Rydberg blockade on a 12-site fragment of the face-centred cubic lattice, at detuning Δ = 0

Among 12 atoms, the blockaded pairs are the path 4–5–…–9, 1–2, 1–6, 1–7, 2–3, 2–7, 2–8, 2–9, 3–8, 3–9, 4–10, 4–11, 5–10, 5–11, 6–11, 6–12, 7–12, 10–11, 11–12. No such pair may be doubly excited. In units of half the Rabi frequency, H = −Σ σˣᵢ − Δk on the allowed configurations, where k counts excited atoms and Δ = 0. Bound the lowest energy E₀.

Bounds, including those on Hψ/ψ, ⟨k⟩ and the cliques' levels, are rounded outwards (lower ones down, upper ones up). Widths come from the printed bounds.

Keeping the blockade only inside the cliques {1}, {2,3,8,9}, {4,5,10,11}, {6,7,12} enlarges the space, which can only lower the energy. Each clique is then a superatom whose drive grows as √size, with lowest level −√4 = −2, −√3 > −1.733 and −√1 = −1, so E₀ ≥ −2×2 − 1.733 − 1 = −6.733.

Off-diagonal elements are ≤ 0, so E₀ ≥ min Hψ/ψ for any ψ > 0 (Barta). The N(k) configurations with k excitations leave at most F(k) atoms free to be excited. Take ψ = 0.58ᵏ. Then Hψ/ψ (last column) is lowest for an excited set that leaves the most free:
k | N | such a set | its free atoms | F | −k/0.58 − 0.58F ≥
0 | 1 | {} | {1…12} | 12 | −6.96
1 | 12 | {1} | {3,4,5,8…12} | 8 | −6.37
2 | 43 | {1,12} | {3,4,5,8,9,10} | 6 | −6.93
3 | 46 | {1,3,12} | {4,5,10} | 3 | −6.92
4 | 9 | {1,3,4,12} | {} | 0 | −6.9
So this ψ gives E₀ ≥ −6.96. From above, ψ = 0.5ᵏ weights the rows by N×0.25ᵏ ≈ 1, 3, 2.69, 0.719, 0.0352. The unrounded weights give ⟨k⟩ ≥ 1.434, so E₀ ≤ −(2/0.5)⟨k⟩ ≤ −5.73.

Now let ψ be any function of k. Barta gives E₀ ≥ −6.79 if every ratio r(k) = ψ(k+1)/ψ(k) has F(k)r(k) ≤ 6.79 − k/r(k−1). Rounding each down:
  r(0) = 6.79/12 → 0.565
  r(1) = (6.79 − 1/0.565)/8 → 0.627
  r(2) = (6.79 − 2/0.627)/6 → 0.6
  r(3) = (6.79 − 3/0.6)/3 → 0.596
and finally 6.79 − 4/0.596 ≈ 0.079 ≥ 0. This is a tridiagonal eigenproblem with squared off-diagonals (k+1)F(k) = 12, 16, 18, 12. Rayleigh's upper bound replaces F(k) by its mean (k+1)N(k+1)/N(k), giving 12, 2²×43/12 ≈ 14.3, 3²×46/43 ≈ 9.63, 4²×9/46 ≈ 3.13.

Or each excited atom brings its own factor:
atoms | neighbours | factor | true occupation ≈
1, 12 | 1: {2,6,7} | 0.78 | 0.30
3, 4, 9, 10 | 3: {2,8,9} | 0.52 | 0.16
5, 8 | 5: {4,6,10,11} | 0.52 | 0.12
2, 11 | 2: {1,3,7,8,9} | 0.44 | 0.04
6, 7 | 6: {1,5,7,11,12} | 0.44 | 0.05
Of the 111 configurations, none is worse than the first of these three:
  {2,4,6} excited, none free: −2/0.44 − 1/0.52 ≥ −6.469
  none excited, all free: −2×0.78 − 4×0.44 − 6×0.52 ≥ −6.440
  {1,5,8,12} excited, none free: −2/0.78 − 2/0.52 ≥ −6.411
So E₀ ≥ −6.469, against −6.96 with one factor.

Barta's and Rayleigh's bounds, each optimized separately, with parameters counted after symmetry and widths relative to the 5.902 that driving provably gains:
  ψ(k), from the two tridiagonal eigenvalues (4 parameters): [−6.7824, −5.7543], 17%
  a factor per excited atom (5 parameters): [−6.4365, −5.8894], 9.3%
  × a function of k (8 parameters): [−6.2014, −5.8934], 5.2%
  × a factor per free atom (12 parameters): [−5.9527, −5.9015], 0.87%
  × second-neighbour pair factors (17 parameters): [−5.9204, −5.9019], 0.31%
  eigenvector (all 111 configurations): [−5.9021, −5.9020]

Eigenvectors also give E₀ ≥ −5.504 at Δ = −0.25 and −6.3448 at 0.25. By concavity in Δ, the ground state's ⟨k⟩ lies between 4(5.902 − 5.504) = 1.592 and 4(6.3448 − 5.902) = 1.7712.